Temple's bound with a proved gap for a 13-site piece of the square lattice in the Hubbard model

The sites, with one orbital each, lie on a square grid:

 1   2   3   4
 5   6   7   8
 9      10
11  12  13

The 16 nearest-neighbour bonds are 1–2–3–4, 5–6–7–8, 11–12–13, 1–5, 2–6, 3–7, 4–8, 5–9, 7–10, 9–11 and 10–13. The Hamiltonian is H = −t Σ hᵢⱼ + U Σ nᵢ↑nᵢ↓, where hᵢⱼ = Σσ (c†ᵢσ cⱼσ + h.c.) hops along a bond. Here t = 1 and U = 2, so energies are in units of t.

With six electrons and total spin 0, this finite lattice model has 26,026 multiplets, with energies E₀ ≤ E₁ ≤ …. We bound E₀ from both sides, using only products of the Hamiltonian with vectors.

Bounds are rounded outwards: lower ones (including Temple's ρ) down, and upper ones (the mean energies) up. Differences and percentages come from the printed numbers.

Temple's inequality says that a state with mean energy m and variance σ² gives E₀ ≥ m − σ²/(ρ − m), provided that m < ρ ≤ E₁. It follows from ⟨(H − E₀)(H − ρ)⟩ ≥ 0. A Ritz value for E₁ is an upper bound, so it can't serve as ρ. But the repulsion is positive, so no level Eⱼ falls as U grows, and at U = 0 all are known. The one-electron levels are ±2.7422, ±1.8849, ±1.7321, ±1.0893, ±0.8017, ±0.3133 and 0. Listing their occupations from the lowest up, the free singlets begin:

level | occupations | energy
E₀ | 222 | −12.7184
E₁ | 2211 | −12.0756
E₂ | 2121 | −11.9228
E₃ | 22101 | −11.7880
E₄ | 21201 | −11.6352
E₅ | 2202 | −11.4328
E₆ | 221001 | −11.2996

The free E₁ gives ρ = −12.076, but at U = 2 the best trial state has m = −11.62528138, which is above it. So start from E₆ ≥ −11.300 and raise U in steps, with the start and the steps planned from the numerical low spectrum up to the final U. Eⱼ ≥ x means that at most j levels lie below x, so finding i of them in a window under x leaves at most j − i below the window, there and at all larger U. Residuals verify each value to 10⁻⁴ (0.9 s in all, without the planning).

U | known | eigenvalues found below that | conclusion
0.15 | E₆ ≥ −11.300 | −11.3179 | E₅ ≥ −11.318
0.4 | E₅ ≥ −11.318 | −11.33392 | E₄ ≥ −11.335
0.6 | E₄ ≥ −11.335 | −11.35994 | E₃ ≥ −11.361
0.8 | E₃ ≥ −11.361 | −11.3817 | E₂ ≥ −11.382
1.05 | E₂ ≥ −11.382 | −11.4075 | E₁ ≥ −11.408

So ρ = −11.408 is valid at U = 2, whereas such a chain from E₄ or E₅ is estimated to end near −11.73 or −11.49. The trial states are Lanczos vectors grown from the free ground singlet, which has Σ⟨nᵢ↑nᵢ↓⟩ = 0.0414 + 0.0493 + 0.0475 + 0.0201 + 0.0997 + 0.0453 + 0.0941 + 0.0270 + 0.0436 + 0.0383 + 0.0608 + 0.0881 + 0.0715 = 0.7267, and so m ≈ −12.7184 + 2×0.7267. The tridiagonal matrix begins with −11.27, −4.68, −2.76, −0.26, 0.72 on its diagonal and 1.42, 2.77, 4.95, 5.36 beside it. Lehmann's bound is Temple's for the vector of the same Krylov space that makes it highest. Widths are shares of the 0.360 that m gains in all.

Lanczos steps | m ≥ E₀ | σ² | ρ − m | Temple | width | Lehmann | width
0 | −11.265 | 2.02 | −0.143 | no bound | – | no bound | –
1 | −11.558 | 0.313 | 0.150 | −13.65 | 581% | −13.43 | 520%
2 | −11.598 | 0.125 | 0.190 | −12.26 | 184% | −12.06 | 128%
3 | −11.613 | 0.0523 | 0.205 | −11.87 | 71% | −11.78 | 46%
4 | −11.619 | 0.0291 | 0.211 | −11.76 | 39% | −11.691 | 20%
6 | −11.623 | 0.00741 | 0.215 | −11.658 | 9.7% | −11.641 | 5.0%
8 | −11.6247 | 0.00200 | 0.2167 | −11.6340 | 2.6% | −11.6290 | 1.2%
10 | −11.6251 | 0.000610 | 0.2171 | −11.6280 | 0.81% | −11.6264 | 0.36%
12 | −11.625248 | 0.000169 | 0.217248 | −11.62603 | 0.22% | −11.62559 | 0.095%
15 | −11.62528138 | 0.0000197 | 0.21728138 | −11.625373 | 0.025% | −11.625325 | 0.012%

Taking E₀ ≈ −11.62528138, after three steps the upper bound is off by 0.012 and Temple's by 0.24. The inequality allows the admixed states to sit at ρ, 0.217 above E₀, while their typical excitation energy σ²/(m − E₀) is 0.0523/0.012 ≈ 4.4. The numerical E₁ ≈ −10.971 in place of ρ would narrow Temple's last bracket by a factor of 3.01. Temple's last bound is −11.625373, and Lehmann's best gives −11.625325 ≤ E₀ ≤ −11.62528138. This singlet is nondegenerate, with the next at least 0.21728138 higher.